Closed-form bounds for an acyclic C₁₄H₁₆ hydrocarbon in the Hubbard model

The molecule is C₁₄H₁₆, with the SMILES C=CC=C(C=C)C(=C)C(=C)C(=C)C=C. Its 14 carbons, numbered in that order, have one π orbital each, and the 13 bonds are 1–2–3–4–5–6, 7–8, 9–10, 11–12, 13–14, 4–7, 7–9, 9–11 and 11–13. The Hamiltonian is H = −t Σ hᵢⱼ + U Σ nᵢ↑nᵢ↓, where hᵢⱼ = Σσ (c†ᵢσ cⱼσ + h.c.) hops along a bond. Here t = 1 and U = 3, so energies are in units of t.

We bracket E₀, the lowest energy of this finite lattice model with 14 π electrons, from the bond graph and its spectrum. Working figures are rounded, while bounds come from interval arithmetic.

Bounds are rounded outwards (lower ones down, upper ones up), and working figures to the nearest. Gaps and percentages come from the printed bounds.

The graph is bipartite, with the seven atoms 1, 3, 5, 7, 10, 11 and 14 on one sublattice and seven on the other, so by Lieb's theorem the ground state has spin 0. Its adjacency matrix A has no zero eigenvalues, and the eigenvalues are ±x, where y = x² solves y⁷ − 13y⁶ + 62y⁵ − 137y⁴ + 147y³ − 73y² + 15y − 1 = 0. So x = 2.26950, 1.87294, 1.38546, 1.19195, 0.78577, 0.50477 and 0.35917. Dropping the repulsion gives E₀ ≥ −2Σx ≥ −16.740.

At half filling the repulsion equals 1.5Σ(nᵢ − 1)². Give each atom all of its repulsion and half of each hop. Its d neighbours act as one orbital with hopping √d/2, so that star's lowest energy is 0.75 − √(0.5625 + d). With six of degree 1, four of degree 2 and four of degree 3, E₀ ≥ −6×0.5000 − 4×0.8508 − 4×1.1375 = −10.9532.

Langer and Mattis's bound splits H − 10.5 by spin, into two copies of Tσ + 0.75Σsᵢ(nᵢσ − ½), where Tσ is one spin's hopping and sᵢ = 2nᵢ,−σ − 1 = ±1 is conserved. With s the diagonal matrix of those signs, each is at least −½tr√(A² + 0.5625 − 0.75(As + sA)). Changing sign on one sublattice reverses only the last term, so by concavity it can be dropped:
E₀ ≥ 10.5 − tr√(A² + 0.5625) ≈ 10.5 − 2(2.3902 + 2.0175 + 1.5754 + 1.4083 + 1.0862 + 0.9040 + 0.8316) = −9.9264, and the certified bound is E₀ ≥ −9.927.

Counting closed walks avoids the eigenvalues. From tr A² = 26, Jensen's inequality gives E₀ ≥ 10.5 − 14√(13/7 + 0.5625) ≥ −11.278. The graph has 13 bonds, 16 two-bond paths, 19 three-bond paths and four three-armed stars, so tr A⁴ = 2×13 + 4×16 = 90 and tr A⁶ = 2×13 + 12×16 + 6×19 + 12×4 = 380. The Gauss rule with these moments of y = x² has nodes at the roots of 146y² − 745y + 445, 0.6908 and 4.4119, with weights 9.6119 and 4.3881. It can only overestimate √(y + 0.5625), whose fourth derivative is negative, so E₀ ≥ −10.048, which recovers 91% of the 1.351 that Jensen lost.

For upper bounds, let the two spins fill the negative levels of −A with opposite staggered potentials ±Δ. At Δ = 1, with ω = √(x² + Δ²), each eigenvalue ±x contributes −x²/ω to the hopping energy and Δ/ω to the total staggered moment.

x | eigenvalues | ω | x²/ω | Δ/ω
2.26950 | 2 | 2.4800 | 2.0769 | 0.4032
1.87294 | 2 | 2.1232 | 1.6522 | 0.4710
1.38546 | 2 | 1.7087 | 1.1234 | 0.5852
1.19195 | 2 | 1.5559 | 0.9131 | 0.6427
0.78577 | 2 | 1.2718 | 0.4855 | 0.7863
0.50477 | 2 | 1.1202 | 0.2275 | 0.8927
0.35917 | 2 | 1.0625 | 0.1214 | 0.9412

The hopping energy is −13.2000, and the moment per atom is m = 0.67461. Each atom's double occupancy is (1 − mᵢ²)/4, and uneven moments only lower the total, so this spin-density wave's repulsion is at most 10.5(1 − m²) ≈ 5.7215, and E₀ ≤ −7.478. A self-consistent unrestricted determinant reaches −7.583, with |n↑ − n↓| = 0.81 (12), 0.80 (8, 10), 0.78 (1), 0.77 (6, 14), 0.65 (3), 0.62 (5, 13), 0.60 (2), 0.54 (9) and 0.53 (4, 7, 11) on the atoms in brackets.

The free determinant Φ can also be mixed with Σ(nᵢ↑ − ½)(nᵢ↓ − ½)Φ. Φ's bond orders pᵢⱼ = (sign A)ᵢⱼ are 0.856 (1–2), 0.506 (2–3), 0.716 (3–4), 0.441 (4–5), 0.402 (4–7), 0.888 (5–6), 0.822 (7–8), 0.379 (7–9), 0.837 (9–10), 0.378 (9–11), 0.825 (11–12), 0.413 (11–13) and 0.907 (13–14). Before rounding, they have Σp⁴ = 3.83010 over all pairs and Σp³ = 4.60385 over bonds. By Wick's theorem the new state has norm² v = (14 + 2×3.83010)/16 = 1.35376, and lies (16.73912 + 2×4.60385)/(4v) = 4.79162 above Φ. This two-state mixture has about −6.23912 + 2.39581 − √(2.39581² + 9v), and gives E₀ ≤ −8.076.

A product of singlets puts the two-electron ground state on 1–2, 3–4, 5–6, 7–8, 9–10, 11–12 and 13–14 (1.5 − √6.25 = −1.0000 each). The other six bonds average to zero, so E₀ ≤ −7.000.

With the two-state mixture, −9.927 ≤ E₀ ≤ −8.076, a gap of 23% of that state's binding energy from separate atoms. Redoing the closed-form constructions at other U, with Δ retuned (to 0, the free determinant, for U ≤ 1), gives:

U | E₀ ≥ | ≤ spin-density wave | ≤ two-state mixture | ≤ product of singlets | gap to the best of these
0.5 | −15.122 | −14.989 | −15.058 | −12.358 | 0.43%
1 | −13.748 | −13.239 | −13.506 | −10.930 | 1.8%
2 | −11.571 | −9.844 | −10.683 | −8.652 | 8.3%
4 | −8.645 | −5.943 | −5.577 | −5.798 | 45%
8 | −5.540 | −3.171 | 4.046 | −3.304 | 68%
16 | −3.094 | −1.614 | 22.887 | −1.723 | 80%